Is the CCSD density matrix that of any state? Methyldiazomethane (CH₃CHNN) with C2–H2 and C2–H4 at 1.3 Å, (8e, 8o)

The model geometry is Cs, with these bond lengths in Å: N1–N2 1.14; C1–N2 1.29; C1–C2 1.50; C1–H1 1.08; C2–H2, C2–H4 1.10; C2–H3 1.10. Angles: N1–N2–C1 180°, N2–C1–C2 121°, H1–C1–C2 123°, H3–C2–C1 111°, H2–C2–C1 112°. Dihedrals: H2–C2–C1–N2 120°, N2–C1–C2–H3 0°, H1–C1–C2–H3 180°. From there C2–H2 and C2–H4 are set to 1.3 Å, the pieces moving rigidly. H is the Coulomb Hamiltonian of 8 electrons in the 8 natural orbitals of a ¹A′ CASSCF/6-31G solution, with 11 inner orbitals (10 a′, 1 a″) kept full. This finite model is defined by its integrals in double precision, and its lower bounds say nothing about the continuum.

Orbitals (Cs labels; main atomic weights):
1 (a′): σ(C2–H2, C2–H4); H2/H4 1s 44%, C2 2p 36%
2 (a″): σ(C2–H2, C2–H4); C2 2p 51%, H2/H4 1s 45%
3 (a″): mixed; N1 2p 66%, C1 2p 19%
4 (a′): π(N1–N2); N2 2p 54%, N1 2p 42%
5 (a′): π*(N1–N2); N1 2p 57%, N2 2p 40%
6 (a″): π*(N1–N2, C1–N2); N2 2p 36%, N1 2p 31%, C1 2p 23%
7 (a′): σ*(C2–H2, C2–H4); H2/H4 1s 54%, C2 2p 24%
8 (a″): σ*(C2–H2, C2–H4); H2/H4 1s 46%, C2 2p 46%

The determinant Φ with occupations |22220000⟩ lies at −186.7346 hartree. E is H's lowest singlet eigenvalue, in millihartree (mEh) from there, and −E will be called the correlation energy. Which positivity conditions do the CCSD moments break, and does that take the CCSD energy below E?

Energy bounds are rounded outwards (lower ones down, upper ones up), and the Hartree–Fock, MP2, CCSD and CCSD(T) energies towards E. The bounds' gaps, and the percentages that follow, come from the printed numbers.

⟨H⟩ is linear in the one- and two-electron density matrices (the moments), so its minimum under conditions that every state obeys is a lower bound, here certified in interval arithmetic. The minimizing moments are called the optimum. With annihilators a, occupations n = a†a and their total N, ⟨B†B⟩ ≥ 0 for any linear combination B of monomials aa (D), a†a† (Q) or a†a (G). For aaa (T1) or a†aa (T2), the three-electron terms cancel in ⟨B†B + BB†⟩ ≥ 0. The moments are spin-invariant, and obey the sum rules ⟨X(N − 8)⟩ = ⟨XS_z⟩ = 0 for X = 1 or a†a.

Full CI (900 ¹A′ functions) gives a state Ψ with the leading weights |22220000⟩ 0.896, |22202000⟩ 0.023, |22020200⟩ 0.020, |22111100⟩ 0.019, |11220011⟩ 0.012, |02220020⟩ 0.0068. Ψ proves E ≤ −136.886 and is numerically exact, so a lower bound's gap to that is its own slack. MP2, CCSD (iterated from the CISD amplitudes) and CCSD(T) are floating-point values for the same H, on the restricted Hartree–Fock solution that Φ relaxes to. Its HOMO–LUMO gap is 0.64 hartree. In mEh from Φ, it lies at −3.827, MP2 at −102.412, CCSD at −134.516 and CCSD(T) at −135.718.

The CCSD moments are symmetrized matrix elements between its left (Λ) and right states. They obey the sum rules and give its energy, but since the two states differ, squares need not be positive. Like the optima, they are uncertified. In this selection, n with no arrow counts both spins, and S is an orbital's spin.
rounded mean of | Ψ | CCSD | DQG+T1+T2 | DQG
n₁ | 1.967 | 1.967 | 1.967 | 1.963
n₂ | 1.960 | 1.961 | 1.960 | 1.959
n₃ | 1.928 | 1.935 | 1.926 | 1.918
n₄ | 1.925 | 1.931 | 1.924 | 1.917
n₅ | 0.076 | 0.070 | 0.077 | 0.085
n₆ | 0.072 | 0.065 | 0.074 | 0.081
n₇ | 0.038 | 0.037 | 0.038 | 0.038
n₈ | 0.034 | 0.033 | 0.034 | 0.038
a†₅↑a†₅↓a₄↓a₄↑ | −0.155 | −0.150 | −0.156 | −0.169
a†₆↑a†₆↓a₃↓a₃↑ | −0.145 | −0.137 | −0.146 | −0.164
a†₇↑a†₇↓a₁↓a₁↑ | −0.085 | −0.085 | −0.086 | −0.101
S₄·S₅ | −0.014 | −0.014 | −0.014 | −0.014
S₃·S₆ | −0.013 | −0.013 | −0.013 | −0.013

An eigenvalue is the least value of a condition's mean square over B with coefficients of norm 1. For the CCSD moments:
condition | eigenvalue | its operator B
D | −0.00031 | 0.77 a₆↓a₆↑ − 0.57 a₅↓a₅↑ + 0.17 a₈↓a₆↑ − 0.17 a₈↑a₆↓ + 0.10 a₃↓a₃↑ + …
Q | −0.00031 | 0.79 a†₄↑a†₄↓ − 0.57 a†₃↑a†₃↓ + 0.11 a†₅↑a†₅↓ − 0.11 a†₂↑a†₃↓ + 0.11 a†₂↓a†₃↑ + …
G | −0.00029 | 0.49 a†₃↑a₆↑ − 0.49 a†₃↓a₆↓ − 0.48 a†₄↑a₅↑ + 0.48 a†₄↓a₅↓ + 0.10 a†₃↑a₈↑ + …
T1 | −0.00001 | 0.67 a₆↑a₅↑a₄↓ − 0.61 a₆↓a₅↑a₄↑ + 0.20 a₅↓a₅↑a₃↑ − 0.17 a₅↓a₄↑a₃↑ − 0.15 a₆↓a₆↑a₃↑ + …
T2 | −0.00044 | 0.46 n₅↑a₄↑ − 0.35 a†₃↑a₆↑a₄↑ − 0.33 a†₃↓a₆↓a₄↑ + 0.28 a†₄↓a₅↓a₄↑ + 0.26 n₅↓a₄↑ + …

CCSD violates D, for example on orbitals 4 [π(N1–N2)], 5 [π*(N1–N2)] and 6 [π*(N1–N2, C1–N2)]. Take B₁ = a₄↓a₄↑, B₂ = a₅↓a₅↑ and B₃ = a₆↓a₆↑.
rounded mean of | Ψ | CCSD
B₁†B₁ = n₄↑n₄↓ | 0.95159 | 0.95435
B₂†B₂ = n₅↑n₅↓ | 0.02696 | 0.02414
B₃†B₃ = n₆↑n₆↓ | 0.02362 | 0.02000
B₁†B₂ = a†₄↑a†₄↓a₅↓a₅↑ | −0.15516 | −0.14993
B₁†B₃ = a†₄↑a†₄↓a₆↓a₆↑ | −0.01218 | −0.01264
B₂†B₃ = a†₅↑a†₅↓a₆↓a₆↑ | 0.00563 | 0.00576
For B = 2B₁ + 13B₂ − 2B₃, the last column gives ⟨B†B⟩ = 4×0.95435 + 169×0.02414 + 4×0.02000 − 52×0.14993 + 8×0.01264 − 52×0.00576 = −0.01770, against 0.19344 in Ψ.

CCSD violates Q, for example on orbitals 3 [mixed], 4 [π(N1–N2)] and 5 [π*(N1–N2)]. Take B₁ = a†₅↑a†₅↓, B₂ = a†₄↑a†₄↓ and B₃ = a†₃↑a†₃↓.
rounded mean of | Ψ | CCSD
B₁†B₁ = (1−n₅↑)(1−n₅↓) = 1 − n₅↑ − n₅↓ + n₅↑n₅↓ | 0.95110 | 0.95390
B₂†B₂ = (1−n₄↑)(1−n₄↓) = 1 − n₄↑ − n₄↓ + n₄↑n₄↓ | 0.02630 | 0.02351
B₃†B₃ = (1−n₃↑)(1−n₃↓) = 1 − n₃↑ − n₃↓ + n₃↑n₃↓ | 0.02444 | 0.02078
B₁†B₂ = a₅↓a₅↑a†₄↑a†₄↓ = a†₄↑a†₄↓a₅↓a₅↑ | −0.15516 | −0.14993
B₁†B₃ = a₅↓a₅↑a†₃↑a†₃↓ = a†₃↑a†₃↓a₅↓a₅↑ | −0.02614 | −0.02611
B₂†B₃ = a₄↓a₄↑a†₃↑a†₃↓ = a†₃↑a†₃↓a₄↓a₄↑ | 0.00575 | 0.00591
For B = 2B₁ + 13B₂ − B₃, the last column gives ⟨B†B⟩ = 4×0.95390 + 169×0.02351 + 0.02078 − 52×0.14993 + 4×0.02611 − 26×0.00591 = −0.03601, against 0.16028 in Ψ.

CCSD violates G, for example on orbitals 3 [mixed], 4 [π(N1–N2)], 5 [π*(N1–N2)] and 6 [π*(N1–N2, C1–N2)]. Take B₁ = a†₅↑a₄↓, B₂ = a†₄↑a₅↓ and B₃ = a†₃↑a₆↓.
rounded mean of | Ψ | CCSD
B₁†B₁ = n₄↓(1−n₅↑) = n₄↓ − n₄↓n₅↑ | 0.95167 | 0.95448
B₂†B₂ = (1−n₄↑)n₅↓ = n₅↓ − n₄↑n₅↓ | 0.02696 | 0.02418
B₃†B₃ = (1−n₃↑)n₆↓ = n₆↓ − n₃↑n₆↓ | 0.02443 | 0.02081
B₁†B₂ = a†₄↓a₅↑a†₄↑a₅↓ = −a†₄↑a†₄↓a₅↓a₅↑ | 0.15516 | 0.14993
B₁†B₃ = a†₄↓a₅↑a†₃↑a₆↓ = −a†₃↑a†₄↓a₆↓a₅↑ | 0.02734 | 0.02747
B₂†B₃ = a†₅↓a₄↑a†₃↑a₆↓ = −a†₃↑a†₅↓a₆↓a₄↑ | 0.00814 | 0.00827
For B = 2B₁ − 13B₂ + 3B₃, the last column gives ⟨B†B⟩ = 4×0.95448 + 169×0.02418 + 9×0.02081 − 52×0.14993 + 12×0.02747 − 78×0.00827 = −0.02015, against 0.20763 in Ψ.

The lower bounds L are:
conditions | L | gap over −E | seconds
DQ | −1821.048 | 1230% | 0.2
DQG | −144.684 | 5.7% | 0.4
DQG+T1 | −139.924 | 2.2% | 0.8
DQG+T1+T2 | −137.707 | 0.60% | 6.0
Each comes with an identity ⟨H⟩ − L = a sum of squares, which holds for any moments that obey the sum rules. Split by condition, the certificates found give, in mEh:
certificate | moments | D | Q | G | T1 | T2 | rounding | ⟨H⟩ − L
DQ | Ψ | 794.444 | 889.718 | – | – | – | 0.000 | 1684.162
DQ | CCSD | 794.681 | 891.850 | – | – | – | 0.001 | 1686.532
DQG | Ψ | 0.587 | 0.507 | 6.704 | – | – | 0.000 | 7.798
DQG | CCSD | 0.605 | 0.506 | 9.055 | – | – | 0.002 | 10.168
DQG+T1 | Ψ | 0.062 | 0.347 | 2.090 | 0.538 | – | 0.001 | 3.038
DQG+T1 | CCSD | 0.036 | 0.044 | 4.496 | 0.832 | – | 0.000 | 5.408
DQG+T1+T2 | Ψ | 0.000 | 0.000 | 0.512 | 0.009 | 0.299 | 0.001 | 0.821
DQG+T1+T2 | CCSD | 0.004 | 0.001 | 1.773 | 0.021 | 1.392 | 0.000 | 3.191

CCSD is at least 2.370 mEh above E (about 1.7% of −E), although no state has its moments. CCSD(T) is at least 1.168 mEh above E (about 0.85% of −E). MP2 is at least 34.474 mEh above E (about 25% of −E).